Slicing a valley into transverse oscillators

(a) A particle in two dimensions has H = −∇² + V with V = x⁴/2 + (x²/2 + 3)²y² (ħ²/2m = 1). E₀ is its lowest energy. Bound E₀ from below by solving for y at fixed x, and from above by a trial state.
(b) As in (a), with V = x⁴ + (x²/2 + 3)²y².
(c) As in (a), with V = 4x⁴ + (x²/2 + 3)²y².

Bounds are rounded outwards (lower ones down, upper ones up). Gaps and percentages come from the rounded numbers as printed.

(a) At fixed x the y oscillator has energy at least x²/2 + 3. So E₀ is at least the lowest level of a particle on the line, for which now V = x⁴/2 + x²/2 + 3. Its ground state is even, so work on x > 0. For real W(x), integrating ‖ψ′ + Wψ‖² by parts gives H = A†A + U, with A = d/dx + W and U = V + W′ − W² (W(0) = 0 leaves no boundary term). As A†A ≥ 0, E₀ ≥ inf U, and a number lies under U if the difference can be written with no negative term.

With W = ax, U = x⁴/2 + (1/2 − a²)x² + a + 3, and inf U is largest near a = 1.00. For W = x,
  W′ = 1 and W² = x²
  U = x⁴/2 − x²/2 + 4
  U − 31/8 = x⁴/2 − x²/2 + 1/8 = (1/2)(x² − 1/2)² ≥ 0
so E₀ ≥ 31/8 = 3.875.

With W = bx² + ax, U = (1/2 − b²)x⁴ − 2abx³ + (1/2 − a²)x² + 2bx + a + 3, and inf U is largest near a = 0.981 and b = 0.199. For W = 17x²/80 + 39x/40,
  W′ = 17x/40 + 39/40 and W² = 289x⁴/6400 + 663x³/1600 + 1521x²/1600
  U = 2911x⁴/6400 − 663x³/1600 − 721x²/1600 + 17x/40 + 159/40
  U − 159/40 = x(x − 1)²(2911x/6400 + 36303/97280) + (11881/97280)x(x − 71/109)² ≥ 0
so E₀ ≥ 159/40 = 3.975.

Upper bound, in the plane. Under ψ², let x and y be independent Gaussians with variances α and β, and means 0. The Gaussian has ⟨H⟩ = 1/(4α) + 1/(4β) + 3α²/2 + β(3α²/4 + 3α + 9), and α = 2/5 and β = 3/20 give E₀ ≤ 5/8 + 5/3 + 6/25 + 387/250 = 12239/3000 < 4.080.

So 3.975 ≤ E₀ ≤ 4.080, a gap of 2.6% of the zero-point energy. Numerically (uncertified) E₀ ≈ 4.0572. On the same scale the lower bounds 3.875 and 3.975 miss it by 4.5% and 2.0%, and the upper by 0.56%. The problem on the line has its level near 4.0542, so slicing causes 3.6% of the best lower bound's miss.

(b) At fixed x the y oscillator has energy at least x²/2 + 3. So E₀ is at least the lowest level of a particle on the line, for which now V = x⁴ + x²/2 + 3.

With W = ax, U = x⁴ + (1/2 − a²)x² + a + 3, and inf U is largest near a = 1.17. For W = 5x/4,
  W′ = 5/4 and W² = 25x²/16
  U = x⁴ − 17x²/16 + 17/4
  U − 119/30 = x⁴ − 17x²/16 + 17/60 = (x² − 17/32)² + 17/15360 ≥ 0
so E₀ ≥ 119/30 > 3.966.

With W = bx² + ax, U = (1 − b²)x⁴ − 2abx³ + (1/2 − a²)x² + 2bx + a + 3, and inf U is largest near a = 1.13 and b = 0.304. For W = x²/4 + 9x/8,
  W′ = x/2 + 9/8 and W² = x⁴/16 + 9x³/16 + 81x²/64
  U = 15x⁴/16 − 9x³/16 − 49x²/64 + x/2 + 33/8
  U − 33/8 = 15x⁴/16 − 9x³/16 − 49x²/64 + x/2 = x(x − 3/4)²(15x/16 + 25/32) + (31/512)x(x − 1)² + x³/512 ≥ 0
so E₀ ≥ 33/8 = 4.125.

Upper bound, in the plane. The Gaussian has ⟨H⟩ = 1/(4α) + 1/(4β) + 3α² + β(3α²/4 + 3α + 9), and α = 5/16 and β = 5/32 give E₀ ≤ 4/5 + 8/5 + 75/256 + 51255/32768 < 4.258.

So 4.125 ≤ E₀ ≤ 4.258, a gap of 3.1% of the zero-point energy. Numerically (uncertified) E₀ ≈ 4.2358. On the same scale the lower bounds 3.966 and 4.125 miss it by 6.4% and 2.6%, and the upper by 0.52%. The problem on the line has its level near 4.2333, so slicing causes 2.3% of the best lower bound's miss.

(c) At fixed x the y oscillator has energy at least x²/2 + 3. So E₀ is at least the lowest level of a particle on the line, for which now V = 4x⁴ + x²/2 + 3.

With W = ax, U = 4x⁴ + (1/2 − a²)x² + a + 3, and inf U is largest near a = 1.69. For W = 3x/2,
  W′ = 3/2 and W² = 9x²/4
  U = 4x⁴ − 7x²/4 + 9/2
  U − 1103/256 = 4x⁴ − 7x²/4 + 49/256 = 4(x² − 7/32)² ≥ 0
so E₀ ≥ 1103/256 > 4.308.

With W = bx² + ax, U = (4 − b²)x⁴ − 2abx³ + (1/2 − a²)x² + 2bx + a + 3, and inf U is largest near a = 1.62 and b = 0.666. For W = 4x²/5 + 8x/5,
  W′ = 8x/5 + 8/5 and W² = 16x⁴/25 + 64x³/25 + 64x²/25
  U = 84x⁴/25 − 64x³/25 − 103x²/50 + 8x/5 + 23/5
  U − 23/5 = 84x⁴/25 − 64x³/25 − 103x²/50 + 8x/5 = x(x − 3/4)²(84x/25 + 539/260) + (529/1300)x(x − 95/92)² ≥ 0
so E₀ ≥ 23/5 = 4.6.

Upper bound, in the plane. The Gaussian has ⟨H⟩ = 1/(4α) + 1/(4β) + 12α² + β(3α²/4 + 3α + 9), and α = 5/24 and β = 1/6 give E₀ ≤ 6/5 + 3/2 + 25/48 + 7417/4608 < 4.831.

So 4.600 ≤ E₀ ≤ 4.831, a gap of 4.8% of the zero-point energy. Numerically (uncertified) E₀ ≈ 4.7966. On the same scale the lower bounds 4.308 and 4.600 miss it by 10% and 4.1%, and the upper by 0.72%. The problem on the line has its level near 4.7952, so slicing causes 0.71% of the best lower bound's miss.